How small can Lr²⁴⁺ be?

The lawrencium ion Lr²⁴⁺ has 79 electrons and a fixed nucleus, with H = Σᵢ(−½∇ᵢ² − 103/rᵢ) + W (continuum, nonrelativistic, atomic units), where W sums 1/rᵢⱼ over 3081 pairs. What do bounds on energies prove about ⟨Σrᵢ⟩, ⟨Σrᵢ²⟩ and ⟨Σ1/rᵢ²⟩ in an exact ground state, of energy E?

Bounds are rounded outwards (lower ones down, upper ones up), as are the two percentages that pin ⟨Σ1/rᵢ²⟩. The gap and percentages come from the printed numbers.

The Hartree–Fock determinant [Xe] 4f¹⁴ 5d¹⁰ 5f ²F° gives E ≤ −33354. So for an observable A and any number t, a lower bound L on H + tA gives, in the ground state, t⟨A⟩ ≥ L − E ≥ L + 33354. Smearing the 79 electrons to Gaussians of width s lowers their repulsion, and their difference from a screening charge (charges q shaped like exp(−r²/a²)) has a positive Coulomb energy. Dropping that square gives Onsager's inequality W ≥ Σᵢu(rᵢ) − D, with u(r) = maxₛ[Σq erf(r/√(a² + s²))/r − 1/(√(2π)s)] and D = ΣΣqq′/√(π(a² + a′²)). That leaves independent electrons, whose lowest levels we add up. At t = 0, (q, a) = (3.3, 0.019), (12.5, 0.066), (32.8, 0.19), (30.4, 0.49) gives D ≤ 11040.89 (the unrounded sum of self-energies near 229, 944, 2259, 752 and cross terms near 678, 640, 231, 2300, 867, 2141). At a few radii, with one term for each Gaussian and the smeared electron's self-energy last, adding the terms as rounded:

r | best s | u(r) | screened charge 103 − ru
0.01 | 0.010 | 162 + 210 + 194 + 70 − 40 = 596 | 97.0
0.03 | 0.016 | 100 + 195 + 193 + 70 − 25 = 533 | 87.0
0.1 | 0.034 | 33.0 + 117.9 + 175.9 + 68.9 − 11.7 = 384.0 | 64.6
0.3 | 0.083 | 11.0 + 41.7 + 104.9 + 61.5 − 4.8 = 214.3 | 38.7
1 | 0.34 | 3.30 + 12.50 + 32.79 + 29.86 − 1.17 = 77.28 | 25.7

Lower bounds on the filled levels of −½∇² − 103/r + u are 1s² −4723.78, 2s² −863.13, 2p⁶ −840.93, 3s² −244.78, 3p⁶ −233.23, 3d¹⁰ −211.13, 4s² −82.91, 4p⁶ −77.25, 4d¹⁰ −66.48, 4f¹⁴ −51.36, 5s² −34.80, 5p⁶ −32.29, 5d¹⁰ −27.68, 5f −21.69, so E ≥ −22794.63 − 11040.89 ≥ −33836. That gap, 482 or 1.4% of the upper bound's size, gets divided by t, so t can't be small, while a large t distorts the atom.

The virial theorem puts the kinetic energy at T ≤ 33836. Hardy's inequality gives ⟨Σ1/rᵢ²⟩ ≤ 8T ≤ 270688. Filling oscillator shells, 2 × 1.5 + 6 × 2.5 + 12 × 3.5 + 20 × 4.5 + 30 × 5.5 + 9 × 6.5 = 373.5, gives ⟨Σrᵢ²⟩ ≥ 373.5²/2T ≥ 2.0. Filling hydrogenic ones gives ⟨Σ1/rᵢ⟩ ≤ 2√((2/2 + 8/8 + 18/18 + 32/32 + 19/50)T) ≤ 770, so ⟨Σrᵢ⟩ ≥ 79²/770 ≥ 8.1. Adding tA to the one-electron potential, and refitting the screening, gives, around the best t:

A | t | L | ⟨A⟩
Σ1/rᵢ² | −0.015 | −34749 | ≤ 93000
Σ1/rᵢ² | −0.03 | −35803 | ≤ 81634
Σ1/rᵢ² | −0.07 | −39770 | ≤ 91658
Σ1/rᵢ² | 0.02 | −32782 | ≥ 28600
Σ1/rᵢ² | 0.05 | −31457 | ≥ 37940
Σ1/rᵢ² | 0.1 | −29704 | ≥ 36500
Σrᵢ | 150 | −30660 | ≥ 17.9
Σrᵢ | 300 | −27867 | ≥ 18.2
Σrᵢ | 700 | −21530 | ≥ 16.8
Σrᵢ² | 150 | −32546 | ≥ 5.3
Σrᵢ² | 300 | −31550 | ≥ 6.0
Σrᵢ² | 700 | −29574 | ≥ 5.4

With the term 300r², (q, a) = (2.6, 0.017), (10.3, 0.055), (25.1, 0.15), (41, 0.31) gives D ≤ 12878.49 and, per electron, the lower bounds 1s² −4680.01, 2s² −822.45, 2p⁶ −799.57, 3s² −206.46, 3p⁶ −194.90, 3d¹⁰ −172.77, 4s² −34.61, 4p⁶ −29.30, 4d¹⁰ −19.59, 4f¹⁴ −7.41, 5s² 47.41, 5p⁶ 49.84, 5d¹⁰ 53.71, 5g 55.05, so H + tA ≥ −18671.01 − 12878.49 ≥ −31550. Hence ⟨Σrᵢ²⟩ ≥ (−31550 + 33354)/300 ≥ 6.0. Compared with t = 0, this filling has 1 more in 5g, with 1 fewer in 5f.

With the term 300r, (q, a) = (2.4, 0.016), (9.7, 0.053), (26.2, 0.14), (40.7, 0.3) gives D ≤ 13368.06 and, per electron, the lower bounds 1s² −4660.97, 2s² −792.52, 2p⁶ −771.93, 3s² −161.20, 3p⁶ −150.99, 3d¹⁰ −131.80, 4s² 26.41, 4p⁶ 31.06, 4d¹⁰ 39.31, 4f¹⁴ 49.08, 5s² 115.53, 5p⁶ 117.61, 5d¹⁰ 120.81, 5g 122.11, so H + tA ≥ −14498.57 − 13368.06 ≥ −27867. Hence ⟨Σrᵢ⟩ ≥ (−27867 + 33354)/300 ≥ 18.2.

The term −0.03/r² lowers the effective l of s states to √(¼ − 0.06) − ½ = −0.064. Then (q, a) = (3, 0.017), (12.7, 0.063), (32.9, 0.19), (30.2, 0.48) gives D ≤ 11139.86 and, per electron, the lower bounds 1s² −5461.24, 2s² −941.24, 2p⁶ −861.81, 3s² −262.88, 3p⁶ −237.85, 3d¹⁰ −213.13, 4s² −87.86, 4p⁶ −78.32, 4d¹⁰ −66.79, 4f¹⁴ −51.40, 5s² −36.44, 5p⁶ −32.71, 5d¹⁰ −27.87, 5f −21.81, so H + tA ≥ −24662.77 − 11139.86 ≥ −35803. Hence ⟨Σ1/rᵢ²⟩ ≤ (−35803 + 33354)/(−0.03) ≤ 81634.

For comparison, per electron in the determinant's (not canonical) orbitals:

subshell | ⟨1/r²⟩ | ⟨r⟩ | ⟨r²⟩
1s | 21026 | 0.0147 | 0.000287
2s | 2407 | 0.0611 | 0.00437
2p | 805 | 0.0515 | 0.00320
3s | 577 | 0.151 | 0.0258
3p | 193 | 0.142 | 0.0234
3d | 114 | 0.123 | 0.0175
4s | 166 | 0.314 | 0.111
4p | 55.6 | 0.311 | 0.110
4d | 31.8 | 0.303 | 0.105
4f | 20.3 | 0.283 | 0.0922
5s | 50.3 | 0.607 | 0.409
5p | 16.8 | 0.620 | 0.429
5d | 9.19 | 0.649 | 0.472
5f | 5.28 | 0.703 | 0.559
sum over all 79 | 56714 | 24.5 | 12.3

So ⟨Σ1/rᵢ²⟩, of which 1s supplies 74%, is pinned between 66% and 144% of the determinant's value. The bound on ⟨Σrᵢ⟩ reaches 74% (from T alone, 33%), and that on ⟨Σrᵢ²⟩, of which 5d supplies 38%, reaches 49% (from T alone, 16%). Neither gets an upper bound, since for t < 0 the energy is unbounded below.